The best order of 6 unequal screened charges in a linear harmonic trap

6 classical particles move on the x axis: 1 of kind A (charge q = 1, trap energy 0.5x²) and 5 of kind B (charge q = 1, trap energy x²). A pair at distance r adds qq′ exp(−r)/r. Find the order in the ground state, and enclose its energy E₀.

Bounds, including the cost of other orders, are rounded outwards (lower ones down, upper ones up), and the closest rival's energy down and its slack up. Percentages come from the printed bounds.

Clusters first. Write each trap energy as kx²/2. The k total 11, so Lagrange's identity bounds the trap energy below by Σ_pairs kk′r²/22, and each pair can be minimized alone.
pair | number | energy | best r | minimum
AB | 5 | (1/11)r² + exp(−r)/r | 1.464 | 0.3528
BB | 10 | (2/11)r² + exp(−r)/r | 1.218 | 0.5126
So E₀ ≥ 6.89. The sum of a triple's three such pair energies has the minimum (certified as below) ABB 1.419 (×10), BBB 1.876 (×10). Each pair lies in 4 triples, and dividing the total by 4 gives E₀ ≥ 8.23. The 15 clusters of 4, divided by 6, give 9.28. The 6 clusters of 5, divided by 4, give 10.13.

In a fixed order each pair energy is convex in x′ − x, so it lies above its tangent at trial positions, a constant force qq′ e⁻ʳ(1 + r)/r². The particles then decouple. With G the net force on one from the others, minimizing kx²/2 − Gx gives E ≥ E_trial − Σ (kx − G)²/(2k) for that whole order. Take ABBBBB at −1.78, −0.98, −0.39, 0.16, 0.73, 1.37. For each later particle, a row gives the distance, the pair energy and the force on that particle.
A₁ | 0.8, 0.5617, 1.264 | 1.39, 0.1792, 0.308 | 1.94, 0.0741, 0.112 | 2.51, 0.0324, 0.045 | 3.15, 0.0136, 0.018
B₂ | 0.59, 0.9395, 2.532 | 1.14, 0.2805, 0.527 | 1.71, 0.1058, 0.168 | 2.35, 0.0406, 0.058
B₃ | 0.55, 1.049, 2.956 | 1.12, 0.2913, 0.551 | 1.76, 0.0978, 0.153
B₄ | 0.57, 0.9921, 2.733 | 1.21, 0.2464, 0.45
B₅ | 0.64, 0.8239, 2.111
particle | G | kx | slack
A₁ | −1.747 | −1.78 | 0.00054
B₂ | −2.021 | −1.96 | 0.00093
B₃ | −0.82 | −0.78 | 0.00040
B₄ | 0.412 | 0.32 | 0.0021
B₅ | 1.386 | 1.46 | 0.0014
B₆ | 2.79 | 2.74 | 0.00063
The rows' pair energies sum to 0.861 + 1.3664 + 1.4381 + 1.2385 + 0.8239, and the trap adds 5.1321. The minimum for ABBBBB is therefore in [10.8540, 10.8601].

trial for ABBBBB | lower | upper | gap/E₀
equal spacing 0.6 from −1.6, matched to the equilibrium | 9.0 | 11.1 | 19%
equilibrium rounded to 0.1 | 9.8 | 11.0 | 11%
equilibrium rounded to 0.01 | 10.8540 | 10.8601 | 0.056%
equilibrium rounded to 0.001 | 10.859536 | 10.859553 | 0.00016%
Measured from the final upper bound, the cluster bounds leave 37%, 24%, 15% and 6.7%.

The closest rival, BABBBB, taken at −1.54, −0.94, −0.35, 0.2, 0.76, 1.4, has the unbalanced forces −0.075, 0.091, 0.026, −0.06, 0.008, 0.01, so it can't go below its energy less its slack, 11.755 − 0.007 = 11.748. Certifying all 3 orders (up to reflection) at their equilibria, in interval arithmetic, took under 0.01 s.
rank | order | spacings | E, at least
1 | ABBBBB | 0.79, 0.59, 0.55, 0.57, 0.65 | 10.859551
2 | BABBBB | 0.61, 0.59, 0.55, 0.56, 0.64 | 11.754
3 | BBABBB | 0.63, 0.54, 0.54, 0.56, 0.64 | 12.09
The first equilibrium's energy is at most 10.859552. So 10.859551 ≤ E₀ ≤ 10.859552, and the ground state is ABBBBB. Any inequivalent order costs at least 0.89 more, about 8.2% of E₀.